Two electrons in a lattice of four wells, in one dimension

Two electrons (ħ = m = 1) move in the continuum between hard walls at x = ±8, in the potential v(x) = 0.25 cos(πx/2). They have the softened Coulomb repulsion w(r) = 1/√(r² + 0.0625). E is the lowest singlet, and E′ the lowest triplet.

Bounds, including those on w, one-electron levels and Onsager's cost, are rounded outwards (lower ones down, upper ones up). Gaps come from the printed numbers.

The lowest one-electron levels are:
orbital | free wavenumber | energy to first order in v | certified at least
1 | (1/16)π | 0.019 + 0 | −0.008
2 | (1/8)π | 0.077 + 0 | 0.044
3 | (3/16)π | 0.173 + 0 | 0.122
4 | (1/4)π | 0.308 − 0.125 | 0.177
Dropping w gives E ≥ −2 × 0.008 = −0.016, and w ≥ w(16) ≥ 0.062 raises that to 0.046.

Onsager: w is positive definite, so the two electrons with countercharges 0.2 and 0.2 at −4.5 and 4.5 have energy ≥ 0, self-terms included. In place of their repulsion, v gains 0.2w(|x + 4.5|) + 0.2w(|x − 4.5|), at a cost of ½(2 + 0.2² + 0.2²)w(0) + 0.04w(9) ≤ 4.165. The new levels give E ≥ 2 × 0.126 − 4.165 = −3.913, worse than dropping w.

A preliminary trial state gives E ≤ 0.2. Bazley's inequality w ≥ P[P(w + c)⁻¹P]⁻¹P − c holds for any projection P and shift c > 0. If P keeps the orbital products with energy under the cutoff 0.2 + c, all others stay at or above 0.2, and a finite matrix gives the bound. For the orbitals (1,1) alone, ⟨w⟩ ≈ 0.694 would become 1/1.984 − 0.15 ≈ 0.354 at c = 0.15. The cutoff 0.35 keeps nine singlets and gives 0.194. The final trial state's main configurations in the first eight orbitals have these uncertified weights.
orbitals | energy | in that matrix's lowest state | in the final trial state
(2,2) | 2 × 0.044 = 0.088 | 0.3868 | 0.3879
(1,1) | −2 × 0.008 = −0.016 | 0.3464 | 0.3429
(1,3) | −0.008 + 0.122 = 0.114 | 0.2511 | 0.2528
(2,4) | 0.044 + 0.177 = 0.221 | 0.0123 | 0.0127
(3,3) | 2 × 0.122 = 0.244 | 0.0034 | 0.0034
all others | – | under 0.0005 | 0.0003

Rayleigh–Ritz gives upper bounds, and gaps are relative to w's effect, 0.211.
c | cutoff | states | lower | upper | gap | time
0.15 | 0.35 | 9 | 0.19454 | 0.19512 | 0.27% | 20 ms
1 | 1.2 | 23 | 0.194758 | 0.194809 | 0.024% | 20 ms
3 | 3.2 | 63 | 0.194771 | 0.194782 | 0.0052% | 20 ms
So 0.194771 ≤ E ≤ 0.194782. The trial state has ⟨w⟩ ≈ 0.132 and largest natural occupations 1.169, 0.801, 0.029, 0.001.

The same method encloses the other state.
state | bound without w | main orbitals and weight | lower | upper | minus E
lowest triplet | 0.036 | (1,2), 80% | 0.1949344 | 0.1949431 | [0.0001524, 0.0001721]

Other repulsions give:
w | E | E′ − E
0.1/√(r² + 0.0625) | [0.03628, 0.03629] | [0.02045, 0.02047]
0.25/√(r² + 0.0625) | [0.07709, 0.07710] | [0.00658, 0.00661]
0.5/√(r² + 0.0625) | [0.12272, 0.12273] | [0.00155, 0.00157]
1.5/√(r² + 0.0625) | [0.25741, 0.25742] | [0.00001, 0.00004]